Heisenberg star of five spins with a mode that stretches one bond

With Pauli matrices X, Y, Z, and no cut-off on the quanta, whose energy is the unit,
H = h + a†a + gV(a + a†), g = 0.5,
h = 0.25(X₁X₂ + Y₁Y₂ + Z₁Z₂ + X₁X₃ + Y₁Y₃ + Z₁Z₃ + X₁X₄ + Y₁Y₄ + Z₁Z₄ + X₁X₅ + Y₁Y₅ + Z₁Z₅),
V = X₁X₃ + Y₁Y₃ + Z₁Z₃.
Enclose the lowest energy E.

Bounds, which may include a small safety margin, are rounded outwards (lower ones down, upper ones up). Gaps come from the printed numbers.

h has the lowest level −1.500. With |A|² = A†A, dropping |a + gV|² leaves h − 0.25V² ≥ −3.332, where
V² = 3 − 2(X₁X₃ + Y₁Y₃ + Z₁Z₃).
The bound ignores the commutators
C = [h, V] = 0.5i(X₁Y₂Z₃ − X₁Z₂Y₃ − Y₁X₂Z₃ + Y₁Z₂X₃ + Z₁X₂Y₃ − Z₁Y₂X₃ − X₁Y₃Z₄ + X₁Z₃Y₄ + Y₁X₃Z₄ − Y₁Z₃X₄ − Z₁X₃Y₄ + Z₁Y₃X₄ − X₁Y₃Z₅ + X₁Z₃Y₅ + Y₁X₃Z₅ − Y₁Z₃X₅ − Z₁X₃Y₅ + Z₁Y₃X₅),
D = [V, C] = −2(X₁X₂ + Y₁Y₂ + Z₁Z₂ + X₁X₄ + Y₁Y₄ + Z₁Z₄ + X₁X₅ + Y₁Y₅ + Z₁Z₅ − X₂X₃ − Y₂Y₃ − Z₂Z₃ − X₃X₄ − Y₃Y₄ − Z₃Z₄ − X₃X₅ − Y₃Y₅ − Z₃Z₅),
C†C = 4.5 − 0.5(X₁X₂ + Y₁Y₂ + Z₁Z₂ + X₁X₄ + Y₁Y₄ + Z₁Z₄ + X₁X₅ + Y₁Y₅ + Z₁Z₅ + X₂X₃ + Y₂Y₃ + Z₂Z₃ + X₃X₄ + Y₃Y₄ + Z₃Z₄ + X₃X₅ + Y₃Y₅ + Z₃Z₅) − 1.5(X₁X₃ + Y₁Y₃ + Z₁Z₃) + X₂X₄ + Y₂Y₄ + Z₂Z₄ + X₂X₅ + Y₂Y₅ + Z₂Z₅ + X₄X₅ + Y₄Y₅ + Z₄Z₅ − X₁X₂X₃X₄ − Y₁Y₂Y₃Y₄ − Z₁Z₂Z₃Z₄ − X₁X₂X₃X₅ − Y₁Y₂Y₃Y₅ − Z₁Z₂Z₃Z₅ − X₁X₃X₄X₅ − Y₁Y₃Y₄Y₅ − Z₁Z₃Z₄Z₅ − 0.5(X₁X₂Y₃Y₄ + X₁X₂Z₃Z₄ + X₁Y₂Y₃X₄ + X₁Z₂Z₃X₄ + Y₁X₂X₃Y₄ + Y₁Y₂X₃X₄ + Y₁Y₂Z₃Z₄ + Y₁Z₂Z₃Y₄ + Z₁X₂X₃Z₄ + Z₁Y₂Y₃Z₄ + Z₁Z₂X₃X₄ + Z₁Z₂Y₃Y₄ + X₁X₂Y₃Y₅ + X₁X₂Z₃Z₅ + X₁Y₂Y₃X₅ + X₁Z₂Z₃X₅ + Y₁X₂X₃Y₅ + Y₁Y₂X₃X₅ + Y₁Y₂Z₃Z₅ + Y₁Z₂Z₃Y₅ + Z₁X₂X₃Z₅ + Z₁Y₂Y₃Z₅ + Z₁Z₂X₃X₅ + Z₁Z₂Y₃Y₅ + X₁Y₃X₄Y₅ + X₁Y₃Y₄X₅ + X₁Z₃X₄Z₅ + X₁Z₃Z₄X₅ + Y₁X₃X₄Y₅ + Y₁X₃Y₄X₅ + Y₁Z₃Y₄Z₅ + Y₁Z₃Z₄Y₅ + Z₁X₃X₄Z₅ + Z₁X₃Z₄X₅ + Z₁Y₃Y₄Z₅ + Z₁Y₃Z₄Y₅).

Eigenstates have ⟨[H, Va]⟩ = ⟨(C − V)a − gV²⟩ = 0. Adding cg times this and its adjoint turns the square into |a + g(1 − c)V − gcC|², and leaves h − g²[(1 + c²)V² − c(1 − c)D + c²C†C]. Its lowest level, a lower bound on E for any c, is at least −3.270 at c = 0.03, −3.241 at 0.05, −3.205 at 0.1, −3.221 at 0.15 and −3.287 at 0.2 (near the best of eleven values tried, 10 ms in all). For c = 0.1 the operator is
h − 0.2525V² + 0.0225D − 0.0025C†C.

The adiabatic bound works with the coordinate q = (a + a†)/2 instead. The zero-point energy of an oscillator of frequency κ gives a†a ≥ (1 − κ²)q² − (1 − κ)/2, and what is left can be minimized at each q. The lowest level of h + qV is concave in q, so it lies above its chords, and its slope is at most 3 in size. At q = −1.75, −1.5, …, 1.75 it is at least −2.751, −2.501, −2.251, −2.001, −1.751, −1.501, −1.251, −1.501, −1.975, −2.582, −3.251, −3.95, −4.666, −5.392, −6.123. With κ = 0.1 the worst piece is −1.036 − 2.904q + 0.99q² − 0.45, at q ≈ 1.467, so E ≥ −3.616. A finer and wider grid gives −3.615 at κ = 0.1, and a coherent state at q = 1.4375 gives E ≤ −3.142.

Ritz gives −2.198 with 1 quantum, −2.632 with 2, −3.028 with 4 and −3.1556 with 8. From below, E ≥ x if every 32×32 pivot Fₙ = h + n − x − (n + 1)g²VFₙ₊₁⁻¹V is positive, where a completed square shows Fₙ ≥ n/2 for large n. With that and Ritz at 25 quanta, E is in [−3.1576171, −3.1576170] (70 ms). Relative to the shift from h's level (≈ 1.66) the gaps are 11% (square), 2.9% (commutator) and 28% (adiabatic).

uncertified means | h | V² | D | C†C
lowest level at c = 0 | −1.29 | 8.16 | 9.49 | 15.00
at c = 0.1 | −1.15 | 8.59 | 6.84 | 15.00
Ritz state, with ⟨a†a⟩ ≈ 2.1 | −1.05 | 8.76 | 4.98 | 15.00

As g varies, with the lower bounds on the left:
g | square | commutator (c) | adiabatic (κ) | E | coherent state
0.125 | −1.596 | −1.573 (0.2) | −1.732 (0.75) | [−1.559, −1.558] | −1.539
0.25 | −1.903 | −1.823 (0.2) | −2.094 (0.45) | [−1.778, −1.777] | −1.728
0.375 | −2.468 | −2.343 (0.15) | −2.697 (0.2) | [−2.285, −2.284] | −2.250
0.5 | −3.332 | −3.205 (0.1) | −3.615 (0.1) | [−3.158, −3.157] | −3.142
0.75 | −5.994 | −5.907 (0.05) | −6.367 (0.05) | [−5.883, −5.882] | −5.878
1 | −9.859 | −9.803 (0.03) | −10.286 (0.05) | [−9.790, −9.789] | −9.788